Cutting a C₂₁H₁₅ radical with four hexagons into fragments: lower bounds in the Hubbard model

The molecule is C₂₁H₁₅, with the SMILES [CH2]C(=C)c1cc2c3ccccc3ccc2c2ccccc12. Its 21 carbons, numbered in that order, have one π orbital each, and the 24 bonds are 1–2–3, 4–5–…–21, 2–4, 4–21, 6–15, 7–12 and 16–21. The Hamiltonian is H = −t Σ hᵢⱼ + U Σ nᵢ↑nᵢ↓, where hᵢⱼ = Σσ (c†ᵢσ cⱼσ + h.c.) hops along a bond. Here t = 1 and U = 2, so energies are in units of t.

We bound E₀, the lowest energy of this finite lattice model with 21 π electrons, using interacting pieces of at most six atoms.

Bounds are rounded outwards (lower ones down, upper ones up), unless marked “about”. Gaps and percentages come from the printed numbers.

From above, the best determinant found gives −18.248 and a matrix-product state of bond dimension 300 gives E₀ ≤ −19.514, with a hopping energy of −27.0. For a lower bound, put xᵢ = nᵢ − 1 and qᵢ = xᵢ²/2. Since Σxᵢ = 0, the on-site terms equal 2Σqᵢ. If H is cut into pieces, E₀ is at least the sum of their lowest eigenvalues, each taken over all electron numbers N and spins S (Anderson's bound).

Start with the stars (an atom and its neighbours). A piece that lies inside a larger one is dropped. Each term is shared equally among those of the 19 pieces that contain it. Like pieces share a row.

piece | how many | N, S | energy ≥
−(h₁₂ + h₂₃) − (1/2)h₂₄ + 2(q₁ + q₃) + q₂ + (1/2)q₄ | 1 | 4, 1 | −2.1836
−(1/2)(h₂₄ + h₄₅ + h₄,₂₁) + q₂ + (1/2)(q₄ + q₂₁) + (2/3)q₅ | 1 | 4, 1 | −1.3557
−(1/2)(h₄₅ + h₅₆) + (1/2)(q₄ + q₆) + (2/3)q₅ | 1 | 3, 1/2 | −1.0971
−(1/2)(h₄,₂₁ + h₁₆,₂₁ + h₂₀,₂₁) + (1/2)(q₄ + q₁₆ + q₂₁) + (2/3)q₂₀ | 5 | 4, 1 | −1.4061
−(1/2)(h₇₈ + h₈₉) + (1/2)q₇ + (2/3)(q₈ + q₉) | 6 | 3, 1/2 | −1.0743
−(1/2)(h₇,₁₂ + h₁₁,₁₂ + h₁₂,₁₃) + (1/2)(q₇ + q₁₂) + (2/3)(q₁₁ + q₁₃) | 1 | 4, 1 | −1.3877
−(1/2)(h₈₉ + h₉,₁₀) + (2/3)(q₈ + q₉ + q₁₀) | 4 | 3, 1/2 | −1.0513

So E₀ ≥ −2.1836 − 1.3557 − 1.0971 − 5×1.4061 − 6×1.0743 − 1.3877 − 4×1.0513 = −23.7056. The pieces' ground states disagree: ⟨h₇₈⟩ is 1.09 in {6, 7, 8, 12} but 1.41 in {7, 8, 9} (the symmetry-averaged trial state has 1.10), and ⟨q₄⟩ is 0.052 in {1, 2, 3, 4} but 0.216 in {2, 4, 5, 21} (the trial state has 0.190). Moving a little of a term to the piece where it contributes the higher energy raises the sum.

The next table tunes the shares, then adds a free-electron piece that spans the whole graph (its minimum is −Σ|one-electron levels|), and then lets overlapping pieces trade terms Sᵢ·Sⱼ, xᵢxⱼ and longer hops that cancel in the sum. A linking piece is a bond that those rings miss, with its neighbours if that makes at most six.

pieces | how many | atoms in each | equal | tuned | free piece | trades | gap/hopping energy | seconds
bonds | 24 | 2 | −38.69 | −38.64 | −25.89 | −25.89 | 24% | 3.9
stars | 19 | 3–4 | −23.71 | −21.99 | −21.87 | −21.84 | 8.6% | 5.0
connected triples | 35 | 3 | −26.55 | −25.21 | −23.00 | −22.95 | 13% | 13
hexagons with linking pieces | 5 | 6 | −23.20 | −22.99 | −21.53 | −21.34 | 6.8% | 16
connected sets of four | 59 | 4 | −27.00 | −21.81 | −21.68 | −20.97 | 5.4% | 95
bonds with all their neighbours | 22 | 4–6 | −23.97 | −21.64 | −21.50 | −20.37 | 3.2% | 85

For the bonds with all their neighbours, the three steps remove 52%, 3% and 25% of the equal shares' gap. The connected sets of four end above the hexagons with linking pieces, although the latter have up to six atoms. Without the free piece, the tuned bonds do worse than simply dropping U, which gives about −28.40.

Here is a whole certificate on the hexagons with linking pieces, with the shares from the column “free piece” rounded. A piece's slack is its mean in the trial state less its bound.

piece | copies | N, S | energy ≥ | slack
−(h₁₂ + h₂₃) − 0.9h₂₄ − 0.3(h₄₅ + h₄,₂₁) + 2(q₁ + q₂ + q₃) + 1.8q₄ − 0.1q₅ + 0.2q₂₁ | 1 | 6, 0 | −2.703 | 0.129
−0.4h₄₅ − 0.1(h₄,₂₁ + h₁₅,₁₆ + h₁₆,₂₁) − 0.5h₅₆ − 0.2h₆,₁₅ + 0.2q₄ + 2.1q₅ + 1.7q₆ + 0.6q₁₅ + 0.3(q₁₆ + q₂₁) | 1 | 6, 0 | −0.940 | 0.360
−0.1h₆₇ − 0.2(h₆,₁₅ + h₇,₁₂) − 0.5(h₁₂,₁₃ + h₁₄,₁₅) − 0.8h₁₃,₁₄ + 0.3q₆ + 0.5q₇ + q₁₂ + 2(q₁₃ + q₁₄) + 1.4q₁₅ | 1 | 6, 0 | −1.676 | 0.351
−0.5h₇₈ − 0.2h₇,₁₂ − 0.9h₈₉ − (h₉,₁₀ + h₁₀,₁₁) − 0.6h₁₁,₁₂ + 1.5q₇ + 2(q₈ + q₉ + q₁₀ + q₁₁) + q₁₂ | 1 | 6, 0 | −3.471 | 0.268
−0.5h₁₆,₁₇ − 0.3h₁₆,₂₁ − 0.9(h₁₇,₁₈ + h₁₉,₂₀) − h₁₈,₁₉ − 0.6h₂₀,₂₁ + 1.7q₁₆ + 2(q₁₇ + q₁₈ + q₁₉ + q₂₀) + 1.5q₂₁ | 1 | 6, 0 | −3.356 | 0.313
−0.1(h₂₄ + h₈₉ + h₁₇,₁₈ + h₁₉,₂₀) − 0.3h₄₅ − 0.6(h₄,₂₁ + h₆,₁₅ + h₇,₁₂ + h₁₆,₂₁) − 0.5(h₅₆ + h₇₈ + h₁₂,₁₃ + h₁₄,₁₅ + h₁₆,₁₇) − 0.9(h₆₇ + h₁₅,₁₆) − 0.4(h₁₁,₁₂ + h₂₀,₂₁) − 0.2h₁₃,₁₄ | 1 | free | −9.447 | 0.658

So E₀ ≥ −2.703 − 0.940 − 1.676 − 3.471 − 3.356 − 9.447 = −21.593. The slacks add up to 2.079, which is this certificate's gap, and 32% of that lies in the free piece. The best entry in the table of all the cuts gives −20.37 ≤ E₀ ≤ −19.514.